Bound states of a network with nine attractive vertices and one lead

The wires are AD, CK, GI, IJ, KL of length 1; AB, BC, DE, EF of length 2; DG, GH, JK, KM of length 3. A half-infinite lead starts at C. A continuous ψ has the energy ∫ψ′² + Σαψ(vertex)², with α = −3/2 at A, B, D, H, I, J and L; α = −1 at E and G; α = 0 at C, F, K and M. Count the levels λ = −κ² below the continuum, and bound them.

Bounds on λ and κ are rounded outwards (lower ones down, upper ones up), and for the supersolution κ coth κℓ is rounded down and κ/sinh κℓ up. Percentages and factors come from the printed bounds, and are rounded up.

For given vertex values, named after the vertices, the least energy is approached with ψ linear on the wires and nearly constant on the leads:

−B²/2 + 3C²/2 + D²/3 + F²/2 + 2G²/3 − 7H²/6 + I²/2 − J²/6 + 8K²/3 − L²/2 + M²/3 − AB − 2AD − BC − 2CK − DE − 2DG/3 − EF − 2GH/3 − 2GI − 2IJ − 2JK/3 − 2KL − 2KM/3
= (1/2)(F − E)² − (1/2)(E + D)² − (7/6)(H + 2G/7)² − (1/2)(L + 2K)² + (1/3)(M − K)² − (1/2)(B + A + C)² + (1/2)(A + C − 2D)² + (3/2)(C + 2D/3 − 2K/3)² − (11/6)(D + 2G/11 − 4K/11)² + (190/231)(G − 231I/190 − 14K/95)² − (68/95)(I + 95J/68 + 7K/34)² + (251/204)(J − 26K/251)² + (981/251)K².

With six negative squares, there are exactly six negative levels.

Cutting every wire at its midpoint lowers all levels, and forcing ψ = 0 at a vertex's neighbours raises the lowest. Either way, each attractive vertex is left at the centre of a star, whose κ solves one equation.

vertex | cut star | pinned star
A | κ[tanh(κ/2) + tanh(κ)] = 3/2, κ ≤ 1.133 | unbound: Σ1/ℓ = 3/2 ≥ 3/2
B | κ[2 tanh(κ)] = 3/2, κ ≤ 0.991 | κ[2 coth(2κ)] = 3/2, κ ≥ 0.643
D | κ[tanh(κ/2) + tanh(κ) + tanh(3κ/2)] = 3/2, κ ≤ 0.8 | unbound: Σ1/ℓ = 11/6 ≥ 3/2
E | κ[2 tanh(κ)] = 1, κ ≤ 0.772 | unbound: Σ1/ℓ = 1 ≥ 1
G | κ[tanh(κ/2) + 2 tanh(3κ/2)] = 1, κ ≤ 0.589 | unbound: Σ1/ℓ = 5/3 ≥ 1
H | κ[tanh(3κ/2)] = 3/2, κ ≤ 1.531 | κ[coth(3κ)] = 3/2, κ ≥ 1.49
I | κ[2 tanh(κ/2)] = 3/2, κ ≤ 1.307 | unbound: Σ1/ℓ = 2 ≥ 3/2
J | κ[tanh(κ/2) + tanh(3κ/2)] = 3/2, κ ≤ 1.065 | κ[coth(κ) + coth(3κ)] = 3/2, κ ≥ 0.363
L | κ[tanh(κ/2)] = 3/2, κ ≤ 1.981 | κ[coth(κ)] = 3/2, κ ≥ 1.28

So −3.93 ≤ λ₁ ≤ −2.22.

For given vertex values, the least energy plus κ²∫ψ² is a quadratic form. Its matrix Q has the diagonal α + κ×(leads) + Σκ coth κℓ and the off-diagonals −κ/sinh κℓ. At κ = 1.51, (κ coth κℓ, κ/sinh κℓ) is (1.664, 0.702) for ℓ = 1; (1.517, 0.148) for ℓ = 2; (1.510, 0.033) for ℓ = 3. Rounded down and applied to (1, 1, 1, 1, 1, 1, 1, 20, 1, 1, 1, 5, 1), Q gives

A: 1.681×1 − 0.148×1 − 0.702×1 = 0.831
B: 1.534×1 − 0.148×(1 + 1) = 1.238
C: 4.691×1 − 0.148×1 − 0.702×1 = 3.841
D: 3.191×1 − 0.702×1 − 0.148×1 − 0.033×1 = 2.308
E: 2.034×1 − 0.148×(1 + 1) = 1.738
F: 1.517×1 − 0.148×1 = 1.369
G: 3.684×1 − 0.033×(1 + 20) − 0.702×1 = 2.289
H: 0.010×20 − 0.033×1 = 0.167
I: 1.828×1 − 0.702×(1 + 1) = 0.424
J: 1.674×1 − 0.702×1 − 0.033×1 = 0.939
K: 6.348×1 − 0.702×(1 + 5) − 0.033×(1 + 1) = 2.07
L: 0.164×5 − 0.702×1 = 0.118
M: 1.510×1 − 0.033×1 = 1.477

Such a positive vector with no negative row (a supersolution) makes Q positive semidefinite, so λ₁ ≥ −2.2801. In general Q has one negative pivot for each level below −κ². Take the pivots from A to M.

At κ = 1.5 they are 1.66, 1.50, 4.65, 2.86, 2.01, 1.50, 3.66, 6.7×10⁻⁵, 1.06, 1.19, 6.21, 0.077, 1.50, and at 1.499 the negative one is H's −0.00093, so −2.2500 ≤ λ₁ ≤ −2.2470.
At κ = 1.413 they are 1.51, 1.33, 4.41, 2.57, 1.83, 1.41, 3.42, −0.087, 1.53, 1.15, 5.89, 0.00015, 1.25, and at 1.412 the negative ones are H's −0.088 and L's −0.00073, so −1.9966 ≤ λ₂ ≤ −1.9937.
At κ = 1.019 they are 0.879, 0.525, 3.26, 0.953, 1.03, 0.983, 2.36, −0.480, 0.848, 0.0042, 2.22, −0.498, 1.02, and at 1.018 the negative ones are H's −0.48, K's −21 and L's −0.14, so −1.0384 ≤ λ₃ ≤ −1.0363.
At κ = 0.914 they are 0.727, 0.300, 2.84, 0.113, 0.123, 0.223, −1.50, −0.569, 1.55, 0.193, 0.659, −1.39, 0.918, and at 0.913 the negative ones are F's −3.2, H's −0.58, J's −0.24 and L's −0.39, so −0.8354 ≤ λ₄ ≤ −0.8335.
At κ = 0.626 they are 0.365, −0.442, 2.83, 0.608, 0.225, 0.062, 0.543, −0.915, −0.738, 1.47, −1.34, 0.284, 0.618, and at 0.625 the negative ones are B's −0.44, H's −1.1, I's −3.5, K's −7.6 and L's −0.26, so −0.3919 ≤ λ₅ ≤ −0.3906.
At κ = 0.363 they are 0.128, −1.97, 2.10, −0.982, 0.384, 0.037, 0.352, −1.26, −1.66, 0.574, −1.43, 0.211, 0.341, and at 0.362 the negative ones are B's −2.0, D's −0.99, H's −1.3, I's −2.1, K's −2.8 and L's −0.12, so −0.13177 ≤ λ₆ ≤ −0.13104.

Against those upper bounds, κ² of the deepest cut stars overstates the binding energies by at most 75%, 18%, 65%, 55%, a factor of 3.0 and a factor of 7.5, and the supersolution, with κ set just above the numerical ground state's, overstates the first by at most 1.5%.